One electron in H₆⁵⁺, with neighbouring nuclei 0.5 bohr apart

Nuclei of charges 1, 1, 1, 1, 1 and 1 are fixed in order round a regular hexagon of side 0.5 bohr. In atomic units and in the continuum, an electron has h = −∇²/2 − Σ Zₖ/rₖ. Bound its lowest level E.

Final and intermediate bounds are rounded outwards (lower ones down, upper ones up), with their coefficients and those of P rounded in the safe direction. Gaps come from the printed bounds.

1. The united atom. With kinetic shares 1/6, 1/6, 1/6, 1/6, 1/6, 1/6, h is an average of atoms of charge 6, so E ≥ −6²/2 = −18.

2. One function on each nucleus. With K = (κ² − ∇²)/2, each 1/rₖ is K/κ on e^(−κrₖ) and at most K/(2κ) on its K-orthogonal complement (Coulomb Sturmians). In K's inner product their normalized overlap is S = (1 + κd)e^(−κd) at distance d. So h's nth level is at least −κ²/2 if Σ Zₖ + λₙ ≤ 2κ, where λₙ is the nth largest eigenvalue of SₖₗZₗ.
At κ = 4.08, S is at most 0.3953 (d = 0.5), 0.1325 (d = 0.5√3) and 0.0859 (d = 1), and λ₁ is at most the largest row sum:
nuclei 1, 2, 3, 4, 5 and 6: 1 + 2·0.3953 + 2·0.1325 + 0.0859 ≤ 2.142
As 6 + 2.142 ≤ 2·4.08, E ≥ −4.08²/2 ≥ −8.324.

3. Sharing between pairs of nuclei. Take a charge 1 from each end of 1–4, 2–5, 3–6, and share the kinetic energy in proportion to charge. That makes h an average of diatomics h′ with charges 3 and 3. Let R be a diatomic's length, and r₁ and r₂ the distances to its ends. Put ξ = (r₁ + r₂)/R, η = (r₂ − r₁)/R, x = η² and ψ = (ξ + c)^σ·e^(−pξ)P(x), with σ = 6R/(2p) − 1. Then h′ψ/ψ + 2p²/R² = (GP/P − f)/(2r₁r₂), where y = 1/(ξ + c),
f = σ[2pc + σ + 1 − 2(p(c² − 1) + cσ)y + (σ − 1)(c² − 1)y²] and GP = (1 − x)(p²P − 2P′ − 4xP″) + 4xP′.
By Barta's inequality, P > 0 and GP ≥ P·max f prove that h′ is at least −2p²/R². P comes from the power series, and a polynomial is nonnegative on [0, 1] if its coefficients' running sums are.
R = 1, p = 2.04: σ = 6/4.08 − 1 ≈ 0.47059, and c = 0.9 gives f ≤ 2.421 − 0.033y + 0.048y² ≤ 2.421 for 0 < y ≤ 1/1.9. P = 1 + 0.87x + 0.21x² has GP − 2.421P = 0.0006 + 0.052722x + 0.944934x² − 0.873936x³, with running sums 0.0006, 0.053322, 0.998256, 0.12432. So h′ ≥ −2·2.04²/1² ≥ −8.324.
Hence E ≥ −8.324.

4. A trial state. Put (3 + 3s + s²)e^(−s) at the centre of charge, with s = 4.3r. Its kinetic energy is (3/22)·4.3², and its potential is 4.3·v(s), with v = 1/s − (1/s + 148/99 + 98s/99 + 4s²/11 + 2s³/27 + 2s⁴/297)e^(−2s).
Charge 6 at distance 0.5: s = 2.15 and v ≥ 0.37489.
So E ≤ (3/22)·4.3² − 4.3·(6·0.37489) ≤ −7.150.

Result: −8.324 ≤ E ≤ −7.150. Relative to the trial state's total binding, 7.150, the gaps are 152% (united atom), 16.4% (Sturmians) and 16.4% (pairs of nuclei). A Gaussian basis gives −7.344 (uncertified), 0.98 above the lower bound and 0.194 below the upper. The nuclei repel by 6/0.5 + 6/(0.5√3) + 3 ≥ 21.928, so the total is at least 13.604, above the −1/2 of separated nuclei.

Second case. Nuclei of charges 1, 1, 1, 1, 1 and 1 are fixed in order round a regular hexagon of side 0.8 bohr.

1. The united atom. As in the last case.

2. One function on each nucleus.
At κ = 3.75, S is at most 0.1992 (d = 0.8), 0.0344 (d = 0.8√3) and 0.0174 (d = 1.6), and λ₁ is at most the largest row sum:
nuclei 1, 2, 3, 4, 5 and 6: 1 + 2·0.1992 + 2·0.0344 + 0.0174 ≤ 1.485
As 6 + 1.485 ≤ 2·3.75, E ≥ −3.75²/2 = −225/32 ≥ −7.032.

3. Sharing between pairs of nuclei. Take a charge 1 from each end of 1–4, 2–5, 3–6, and share the kinetic energy in proportion to charge. That makes h an average of diatomics h′ with charges 3 and 3.
R = 1.6, p = 2.93: σ = 9.6/5.86 − 1 ≈ 0.63823, and c = 0.9 gives f ≤ 4.412 − 0.022y + 0.044y² ≤ 4.413 for 0 < y ≤ 1/1.9. P = 1 + 2.08x + 1.04x² + 0.24x³ has GP − 4.413P = 0.0119 + 0.092652x + 0.082184x² + 2.15296x³ − 2.060376x⁴, with running sums 0.0119, 0.104552, 0.186736, 2.339696, 0.27932. So h′ ≥ −2·2.93²/1.6² ≥ −6.707.
Hence E ≥ −6.707.

4. A trial state. Put (3 + 3s + s²)e^(−s) at the centre of charge, with s = 3.1r. Its kinetic energy is (3/22)·3.1², and its potential is 3.1·v(s), with v = 1/s − (1/s + 148/99 + 98s/99 + 4s²/11 + 2s³/27 + 2s⁴/297)e^(−2s).
Charge 6 at distance 0.8: s = 2.48 and v ≥ 0.34730.
So E ≤ (3/22)·3.1² − 3.1·(6·0.34730) ≤ −5.149.

Result: −6.707 ≤ E ≤ −5.149. Relative to the trial state's total binding, 5.149, the gaps are 250% (united atom), 36.6% (Sturmians) and 30.3% (pairs of nuclei). A Gaussian basis gives −5.360 (uncertified). The nuclei repel by 6/0.8 + 6/(0.8√3) + 3/1.6 ≥ 13.705, so the total is at least 6.998, above the −1/2 of separated nuclei.

Third case. Nuclei of charges 1, 1, 1, 1, 1 and 1 are fixed in order round a regular hexagon of side 1.2 bohr.

1. The united atom. As in the last case.

2. One function on each nucleus.
At κ = 3.58, S is at most 0.0722 (d = 1.2), 0.0050 (d = 1.2√3) and 0.0018 (d = 2.4), and λ₁ is at most the largest row sum:
nuclei 1, 2, 3, 4, 5 and 6: 1 + 2·0.0722 + 2·0.0050 + 0.0018 ≤ 1.157
As 6 + 1.157 ≤ 2·3.58, E ≥ −3.58²/2 ≥ −6.409.

3. Sharing between pairs of nuclei. Take a charge 1 from each end of 1–4, 2–5, 3–6, and share the kinetic energy in proportion to charge. That makes h an average of diatomics h′ with charges 3 and 3.
R = 2.4, p = 4.1: σ = 14.4/8.2 − 1 ≈ 0.75610, and c = 0.9 gives f ≤ 6.908 + 0.149y + 0.036y² ≤ 6.997 for 0 < y ≤ 1/1.9. P = 1 + 4.906x + 5.064x² + 2.283x³ + 0.592x⁴ has GP − 6.997P = 0.001 + 0.000578x + 0.013172x² + 0.011239x³ + 10.056066x⁴ − 9.95152x⁵, with running sums 0.001, 0.001578, 0.01475, 0.025989, 10.082055, 0.130535. So h′ ≥ −2·4.1²/2.4² ≥ −5.837.
Hence E ≥ −5.837.

4. A trial state. Put (3 + 3s + s²)e^(−s) at the centre of charge, with s = 2.3r. Its kinetic energy is (3/22)·2.3², and its potential is 2.3·v(s), with v = 1/s − (1/s + 148/99 + 98s/99 + 4s²/11 + 2s³/27 + 2s⁴/297)e^(−2s).
Charge 6 at distance 1.2: s = 2.76 and v ≥ 0.32503.
So E ≤ (3/22)·2.3² − 2.3·(6·0.32503) ≤ −3.764.

Result: −5.837 ≤ E ≤ −3.764. Relative to the trial state's total binding, 3.764, the gaps are 378% (united atom), 70.3% (Sturmians) and 55.1% (pairs of nuclei). A Gaussian basis gives −3.972 (uncertified). The nuclei repel by 6/1.2 + 6/(1.2√3) + 3/2.4 ≥ 9.136, so the total is at least 3.299, above the −1/2 of separated nuclei.